Two biased qubits with YY coupling, and one mode with bond coupling

With Pauli matrices X, Y, Z and an untruncated oscillator a, in units of a's quantum,
H = 0.25(X₁ + X₂) + 1.5(Z₁ + Z₂) + Y₁Y₂ + a†a + 0.8Y₁Y₂(a + a†).
Bound the ground energy E from below, by sums of squares and by constraints on the ground state's moments.

Bounds are rounded outwards (lower ones down, upper ones up). Gaps and percentages come from the printed numbers, unless stated otherwise.

H is real and commutes with the relabelling (2 → 1, 1 → 2). A Ritz state with up to 8 quanta gives E ≤ −3.36648814, which is S ≈ 0.165 below the uncoupled level at −3.2016. Dropping the square A†A with A = 0.8Y₁Y₂ + a leaves −0.64 + 0.25(X₁ + X₂) + 1.5(Z₁ + Z₂) + Y₁Y₂, so E ≥ −3.8416, a gap of 2.9 S.

Any other squares A†A may be dropped too, if what remains acts on the qubits alone. Letting A combine a, a† and qubit operators of the same symmetry gives −3.3717, closing 99% of that gap. Further terms in A, the best pair first, with the runners-up in brackets:
Y₁Y₂a and Y₁Y₂a†: −3.3680, 99.7% closed (in their place, the pair with X₁X₂a would reach about −3.3680 and that with Z₁Z₂a −3.3707).

Pruned and rounded, such a certificate is H = R + Σ Qᵢⱼvᵢ†vⱼ, with Q positive semidefinite and given by its lower triangle:
v = (Z₁ + Z₂, X₁X₂, i(X₁Y₂ + Y₁X₂), Y₁Y₂, a, a†),
Q = [0.058; 0.112, 0.22; −0.129, −0.253, 0.384; −0.113, −0.22, 0.497, 0.862; 0.059, 0.115, 0.152, 0.633, 0.935; −0.059, −0.115, 0.152, 0.167, 0, 0.065].
Expanding reproduces H's terms with oscillators, here up to adjoints and relabelling:
Y₁Y₂a: 0.633 + 0.167 = 0.8
a†a: 0.935 + 0.065 = 1
Z₁a: 0.059 − 0.059 = 0
X₁X₂a: 0.115 − 0.115 = 0
iX₁Y₂a: −0.152 + 0.152 = 0
What remains is R = −2.031 + 0.25(X₁ + X₂) + 0.516X₁X₂ + 0.484Y₁Y₂ − 1.324Z₁Z₂, whose lowest eigenvalue gives E ≥ −3.391. This short version closes 95% of the first gap.

Allowing every A that is linear in the oscillator is the same as minimizing ⟨H⟩ over moments of degree 2 with all ⟨A†A⟩ ≥ 0, and gives −3.366588. An eigenstate also has ⟨[H, O]⟩ = 0, which that optimum violates. Of the most violated cases, these four gain most, with shares from unrounded bounds:
[H, Y₁Y₂a²] = −1.6a − 3i(X₁Y₂a² + Y₁X₂a²) − 2Y₁Y₂a² + 0.5i(Y₁Z₂a² + Z₁Y₂a²) has the mean −0.0075. Imposed alone, it closes 3.0% of what is left.
[H, X₁X₂a²] = 1.6Z₁Z₂a − 2X₁X₂a² + 3i(X₁Y₂a² + Y₁X₂a²) has the mean 0.0073. Imposed alone, it closes 2.9% of what is left.
[H, Z₁a] = 0.8iX₁Y₂ − 0.5iY₁a − Z₁a + 2iX₁Y₂a + 1.6i(X₁Y₂a² + X₁Y₂a†a) has the mean 0.0016. Imposed alone, it closes under 1% of what is left.
[H, X₁Z₂a²] = −1.6Z₁X₂a − 0.5iX₁Y₂a² − 2X₁Z₂a² + 3iY₁Z₂a² has the mean −0.0012. Imposed alone, it closes under 1% of what is left.
A ground state has ⟨O†[H, O]⟩ ≥ 0 as well, since O cannot lower its energy. One case limits the fourth moment:
O = a²: ⟨1.6Y₁Y₂a†²a + 2a†²a²⟩ ≤ 0.

In the table O runs over the products whose commutator fits the degree, and ⟨Oᵢ†[H, Oⱼ]⟩ is a positive matrix.
constraints | moments | lower bound | gap/S | time
degree 2: squares | 33 | −3.366588 | 6.1e-4 | 10 ms
and [H, O] | 33 | −3.366518 | 1.8e-4 | 20 ms
and O†[H, O] | 33 | −3.366518 | 1.8e-4 | 50 ms
degree 4: squares alone | 80 | −3.366588 | 6.1e-4 | 40 ms
and O†[H, O] for O = a² | 80 | −3.3664930 | 2.9e-5 | 40 ms
and [H, O] | 80 | −3.3664904 | 1.4e-5 | 40 ms
and O†[H, O] | 80 | −3.36648818* | 2.4e-7 | 0.2 s
*Proved, but the solver was too inaccurate to tell whether these constraints give more.
Squares of degree 4 alone gain nothing, as their quartic terms cannot cancel. The solver's residuals are bounded with the ground state's ‖aᵏψ‖ ≤ 0.8ᵏ, which follows from taking those powers for O. Maximizing ⟨H⟩ under the last row's constraints gives E ≤ −3.3664881 with no trial state.

With ⟨H⟩ held below the Ritz bound, the sixth row encloses these moments of the equal mixture of ground states:
moment | first row's optimum (uncertified) | proved
⟨X₁⟩ | −0.145 | [−0.1452, −0.1451]
⟨Z₁⟩ | −0.871 | [−0.8707, −0.8706]
⟨Y₁Y₂⟩ | −0.426 | [−0.4257, −0.4256]
⟨Y₁Y₂a⟩ | −0.243 | [−0.2430, −0.2429]
⟨a²⟩ | 0.195 | [0.1943, 0.1944]
⟨a†a⟩ | 0.132 | [0.1322, 0.1323]